Bounds on ground-state correlations in the spinless t–V model on a two-dimensional net with 10-rings and four sites per cell at n = 1/2

Spinless fermions move on an infinite two-dimensional lattice with sites A, B, C and D in each cell. Each cell's bonds, with the far end's cell offset in brackets, are of three types:
  α: A–B, B–C
  β: B–D, B–D(0,1)
  γ: A–C(1,1)
Coordination numbers are 2 for A, C and D, and 4 for B.

  H = Σ_bonds [−t T_ij + V q_i q_j],

with T_ij = c†_i c_j + h.c. and q_i = n_i − ½. Here t = 1 and V = 2. There are n = 1/2 fermions per site, or 2 per cell, and e is the ground-state energy per site. What can be proved about ⟨q(B00) q(D00)⟩ and ⟨T(B00,D00)⟩ and about other local means, in any ground state averaged over the translations and point symmetries of H? Sites are named by position, so B10 is site B of cell (1,0).

Bounds and proved ranges are rounded outwards (lower ends down, upper ends up), and a tiny safety margin can shift even round values. Percentages and ratios come from the printed numbers.

Averaging also over the particle–hole symmetry changes none of the means bounded here. The state's expectation values (moments) have the given density, and obey four more kinds of constraint. Minimizing and maximizing a mean over all symmetric moments that do so is a semidefinite program, whose dual certifies the range.

Positivity: ⟨O†O⟩ ≥ 0 for every O on one bond, and for all linear combinations of the following. Operators are taken from windows: those of radius 0 to 5, counted in bonds, around the site B00 hold 1, 5, 9, 17, 29 and 41 sites. The largest supplies c_i. That of radius 4 supplies n_i; c†_i c_j; c_i c_j; q_i c_j. Here a pair i, j is a bond. Adjoints are included. Positivity is also imposed for all O on the sites A00 A11 B11 C11 D11 D12 C22. These involve 802 moments and give e ≥ −0.9769.

Energy: a ground state lies below every trial state. Uncorrelated sites, filled at random, have energy 0. A Hartree–Fock state in a doubled cell (densities that differ by up to 0.78 on equivalent sites) gives e ≤ −0.9395. Separate strips holding 14/15 of the bonds, in matrix-product states of bond dimension 50, give e ≤ −0.9120. So the moments' energy is held below −0.9395.

Stationarity: ⟨[H, O]⟩ = 0 for every number-conserving O. A search among O of low degree gave 23 independent equations with no new moments, raising the bound to −0.9762.

Stability: the state is a ground state of H − μN for some chemical potential μ, so ⟨O†[H − μN, O]⟩ ≥ 0. This is imposed for linear combinations of one-site operators from the window of radius 4. Particle–hole symmetry allows μ = 0, so they may add or remove particles. For Hermitian O it is the sum rule ⟨[O, [H, O]]⟩ ≥ 0:
  O = q(B00) gives 2⟨T(A00,B00)⟩ + 2⟨T(B00,D00)⟩ ≥ 0.

The table has the proved ranges as constraints are added, and then as some are weakened again.
constraints | ⟨q(B00) q(D00)⟩ | ⟨T(B00,D00)⟩ | seconds
single bonds and energy | −0.250 to 0.218 | −0.872 to 1.000 | <0.1
positivity and energy | −0.214 to −0.092 | 0.254 to 0.593 | 3
+ stationarity | −0.188 to −0.095 | 0.312 to 0.569 | 3
+ stability | −0.188 to −0.095 | 0.312 to 0.569 | 3
no energy ceiling | −0.233 to −0.033 | −0.001 to 0.610 | 2
no energy ceiling and no stability | −0.250 to 0.250 | −0.620 to 0.628 | 3
For ⟨q(B00) q(D00)⟩, stationarity narrows the range by 24%. With no ceiling it is 2.2 times as wide, and there stability cuts 60% of the range. For ⟨T(B00,D00)⟩, stationarity narrows the range by 24%. With no ceiling it is 2.4 times as wide, and there stability cuts 51% of the range.

With all constraints, the proved ranges are these, beside uncertified values.
mean | bonds apart | proved range | best trial state
⟨T(B00,D00)⟩ | 1 | 0.312 to 0.569 | 0.408
⟨T(A00,C11)⟩ | 1 | 0.509 to 0.905 | 0.710
⟨T(A00,B00)⟩ | 1 | 0.190 to 0.425 | 0.321
⟨q(B00) q(D00)⟩ | 1 | −0.188 to −0.095 | −0.168
⟨q(A00) q(C11)⟩ | 1 | −0.233 to −0.160 | −0.215
⟨q(A00) q(B00)⟩ | 1 | −0.166 to −0.047 | −0.122
⟨q(A00) q(B11)⟩ | 2 | 0.012 to 0.139 | 0.094
⟨q(B00) q(B01)⟩ | 2 | −0.045 to 0.151 | 0.104
⟨q(A00) q(D00)⟩ | 2 | −0.005 to 0.166 | 0.116
⟨q(D00) q(D01)⟩ | 2 | −0.037 to 0.197 | 0.150
⟨q(A00) q(C00)⟩ | 2 | −0.057 to 0.168 | 0.089

The ranges prove, for instance, ⟨T(A00,C11)⟩ > ⟨T(A00,B00)⟩. The energy itself is known to 3.9% of the 0.9395 gained over the uncorrelated sites: −0.9762 ≤ e ≤ −0.9395.